The Hartree–Fock weight in guaiacol, from energy moments

Guaiacol, C₇H₈O₂, has the SMILES COc1ccccc1O, whose order numbers its heavy atoms. Its heavy atoms are held planar, with these (x, y, z) in Å and their images under x → −x: C1 (0, −0.32, −2.66), O2 (0, 0.65, −1.62), C3 (0, 0.21, −0.32), C4 (0, −1.12, 0.10), C5 (0, −1.42, 1.47), C6 (0, −0.39, 2.41), C7 (0, 0.95, 1.99), C8 (0, 1.25, 0.63), O9 (0, 2.55, 0.22), H on C1 (0, 0.24, −3.59), H on C1 (0.90, −0.95, −2.61), H on O9 (0, 2.53, −0.76). The other hydrogens lie on the outer bisectors, with C–H = 1.09 Å. π means odd in x. Ĥ is the Coulomb Hamiltonian of 8 of its 12 valence π electrons (58 electrons in all are frozen) in 8 orbitals: π₃² π₄² π₅² π₆² of Hartree–Fock (RHF) in 6-31G, and the 4 virtual π combinations closest to the STO-3G space. Its rounded integrals define a finite-basis problem, not the continuum one. Energies are in mEh, with totals counted from E(RHF) = −419.271 Eh. The Fock levels are π₃ −512, π₄ −466 (22% on C5), π₅ −334 (32% each on C4 and C7), π₆ −303 (24% on C5), π₇ 226, π₈ 233, π₉ 452 and π₁₀ 635 (51% on H). Percentages are uncertified weights of orbitals on atoms (all H together) and, below, of vectors in excitations i → a of the RHF determinant (only the largest are listed).

ψ is the lowest of 1764 ¹A′ states (in Cs), with energy E₀. Bound w = |⟨Φ|ψ⟩|², for the RHF determinant Φ, from its Lanczos coefficients a_k (diagonal) and b_k, which encode its energy moments, and a sharp floor under the second level. Bounds are rounded outwards. Widths are taken from the printed bounds; other table entries, intermediate steps and diagnostics use unrounded values.

As exceptions, (V/D)², the share of the variance and the share of the slack come from the printed numbers.

The second ¹A′ level (45% π₆ → π₇), rounded down, is β = 177. A verified Cholesky factorization of Ĥ − β plus a rank-one term proves that only ψ lies below it (this step needs the whole matrix, and is not timed below). So w is Φ's whole weight below 177. These are the heaviest excitations in ψ, each with the norm V and mean energy D of its part of ĤΦ, and the first-order weight (V/D)² (all uncertified):
excitation | coupling V | energy D | (V/D)² | weight in ψ
π₅ π₆ → π₇ π₈ | 93 | 733 | 0.016 | 0.021
π₅² → π₇² | 78 | 651 | 0.014 | 0.016
π₆² → π₈² | 72 | 628 | 0.013 | 0.015
π₄ π₅ → π₇ π₉ | 67 | 1157 | 0.0034 | 0.0077
π₄ π₆ → π₈ π₉ | 60 | 1143 | 0.0028 | 0.0066

Their V² make up 57% of the variance, b₁² = 220.75². With a₁ = 0, Cantelli's inequality gives w ≥ 177²/(177² + 220.75²) ≈ 0.391. Next, a₂ = 908.20, so the Ritz values are 454.1 ∓ √(454.1² + 220.75²) = −50.81 and 959.01. As E₀ is below the first, averaging (Ĥ − 959.01)² in Φ gives w ≤ (220.75² + 959.01²)/1009.82² ≈ 0.950 (Gauss). For the other side, the pivots of the Lanczos matrix minus β start from d₁ = −177, with d₂ = 908.20 − 177 + 220.75²/177 = 1006.5. Closing the chain with a* = β + b₂²/d₂ = 177 + 464.28²/1006.5 = 391.2 makes β an eigenvalue, with the levels −88.9, 177 and 1211.3 (Gauss–Radau) and the lowest eigenvector (1, −0.4028, 0.3895). No spectrum with these moments has less weight below β (Chebyshev–Markov–Stieltjes), so w ≥ 1/(1 + 0.4028² + 0.3895²) ≈ 0.761.

Repeating this for 8 steps (13 ms to find a_k and b_k), the lowest levels also enclose E₀ (Lehmann, Ritz). The last column uses the uncertified w = 0.91489:
k | a_k | b_k | d_k | a* | E₀ ≥ | E₀ ≤ | w ≥ | w ≤ | width/(1 − w)
1 | 0 | 221 | −177 | −98 | −275.4 | 0 | 0.391 | 1 | 7.2
2 | 908 | 464 | 1007 | 391 | −89.0 | −50.8 | 0.761 | 0.950 | 2.2
3 | 1444 | 712 | 1053 | 658 | −68.5 | −59.1 | 0.864 | 0.928 | 0.75
4 | 1926 | 860 | 1268 | 759 | −63.7 | −61.1 | 0.897 | 0.919 | 0.26
5 | 2257 | 943 | 1498 | 770 | −62.31 | −61.63 | 0.9092 | 0.9158 | 0.078
6 | 2848 | 1060 | 2078 | 718 | −61.88 | −61.73 | 0.9135 | 0.9151 | 0.019
7 | 2831 | 1058 | 2113 | 706 | −61.780 | −61.752 | 0.91462 | 0.91496 | 0.0040
8 | 2405 | 1046 | 1699 | 821 | −61.7631 | −61.7562 | 0.914828 | 0.914918 | 0.0011

At k = 3, 80% of the slack is in the lower bound, whose spectrum puts 0.089 at 177. The true second level has 7.2×10⁻⁶, and the heaviest excited levels have 0.0063 at 460 (35% π₄ → π₇), 0.040 at 473 (24% π₅ π₆ → π₇ π₈) and 0.0037 at 811 (14% π₅ π₆ → π₇ π₉), uncertified. Lowering β to 58 or −14 would leave w ≥ 0.741 or 0.356. Knowing E₀ = −61.76 would give Eckart's w ≥ 177/238.76 ≈ 0.741, and Gordon's w ≤ 1/(1 + (61.76/220.75)²) ≈ 0.928, and then [0.887, 0.918] at k = 2, [0.9081, 0.9154] at k = 3 and [0.9131, 0.9150] at k = 4.